Where the heavier nuclei go in LiH₄⁶⁺ as a piece of the face-centred cubic lattice

Sites 1–5 are fixed at (0,0,1), (0,1,0), (1,1,1), (1,2,2) and (2,2,1), in units of 1.6/√2. Arrangement I has Li on 1; II has Li on 2; III has Li on 3. The other sites hold protons. An electron in ℝ³ has H = −½Δ − Σ Zᵢ/rᵢ in atomic units, Zᵢ being the 5 charges and rᵢ its distances to them. How do I, II and III rank by the ground energy E, and by E + U with the nuclear repulsion U?

Bounds are rounded outwards (lower ones down, upper ones up). Differences and the percentage come from the printed bounds.

First, each one's point group, its repulsion, and the upper bound from an atomic orbital exp(−Zᵢrᵢ) on the best site:
I (C₁): U = 10/1.6 + 5/√7.68 + 3/3.2 is in [8.99171, 8.99172]. Site 1 feels the potential 2/1.6 + 1/2.77 + 1/3.2 ≈ 1.92, and gives E ≤ −6.42.
II (C₁): U = 10/1.6 + 7/√7.68 + 1/3.2 is in [9.08840, 9.08841]. Site 2 feels the potential 2/1.6 + 2/2.77 ≈ 1.97, and gives E ≤ −6.47.
III (C₂): U = 14/1.6 + 3/√7.68 + 1/3.2 is in [10.14503, 10.14504]. Site 3 feels the potential 4/1.6 ≈ 2.50, and gives E ≤ −6.99.

By Lieb's monotonicity theorem, E can't fall if none of the 10 distances shrinks. No matching of equal nuclei does that for any two of I, II and III.

Write E = −k²/2. Relative to −½Δ + k²/2, each k/rᵢ has the eigenvalue 1/n on the nth shell of Sturmians (hydrogen orbitals with exponent k) about its site. Raising these to 1/(N+1) past shell N can only strengthen the attraction, and dropping them only weaken it, so finite matrices enclose E (Birman–Schwinger). The table has these enclosures, and how many of the 3 pairs they order.
N | I | II | III | by E | by E+U | time
2 | [−9.40, −4.67] | [−9.40, −4.67] | [−9.40, −4.81] | 0 | 0 | 60 ms
4 | [−7.39, −5.45] | [−7.39, −5.48] | [−7.54, −6.18] | 0 | 0 | 90 ms
6 | [−6.83, −5.90] | [−6.84, −5.99] | [−7.20, −6.72] | 0 | 0 | 0.3 s
9 | [−6.59, −6.24] | [−6.63, −6.30] | [−7.08, −6.90] | 2 | 2 | 3.8 s

N = 9 leaves open I/II in E, and I/II in E + U. The ground state is invariant under its point group, and the same shells give a floor ρ under the second invariant level. So an invariant Gaussian trial function with variance σ² has Temple's E ≥ ⟨H⟩ − σ²/(ρ − ⟨H⟩).
I: 565 functions (16 s) give E ≤ ⟨H⟩ ≤ −6.447543 and σ² ≤ 0.000507; with ρ = −4.01, E(I) ≥ −6.447543 − 0.000507/2.437543 ≥ −6.44776.
II: 565 functions (18 s) give E ≤ ⟨H⟩ ≤ −6.495202 and σ² ≤ 0.000507; with ρ = −4.02, E(II) ≥ −6.495202 − 0.000507/2.475202 ≥ −6.49541.

With the best bounds above, the differences in E are II − III in [0.494, 0.585] and I − II in [0.04744, 0.04787]. So III < II < I. The widest enclosure is 17% of the least difference between III and I, 0.54224. The differences in E + U are II − I in [0.04881, 0.04926] and III − II in [0.471, 0.563]. So I < II < III.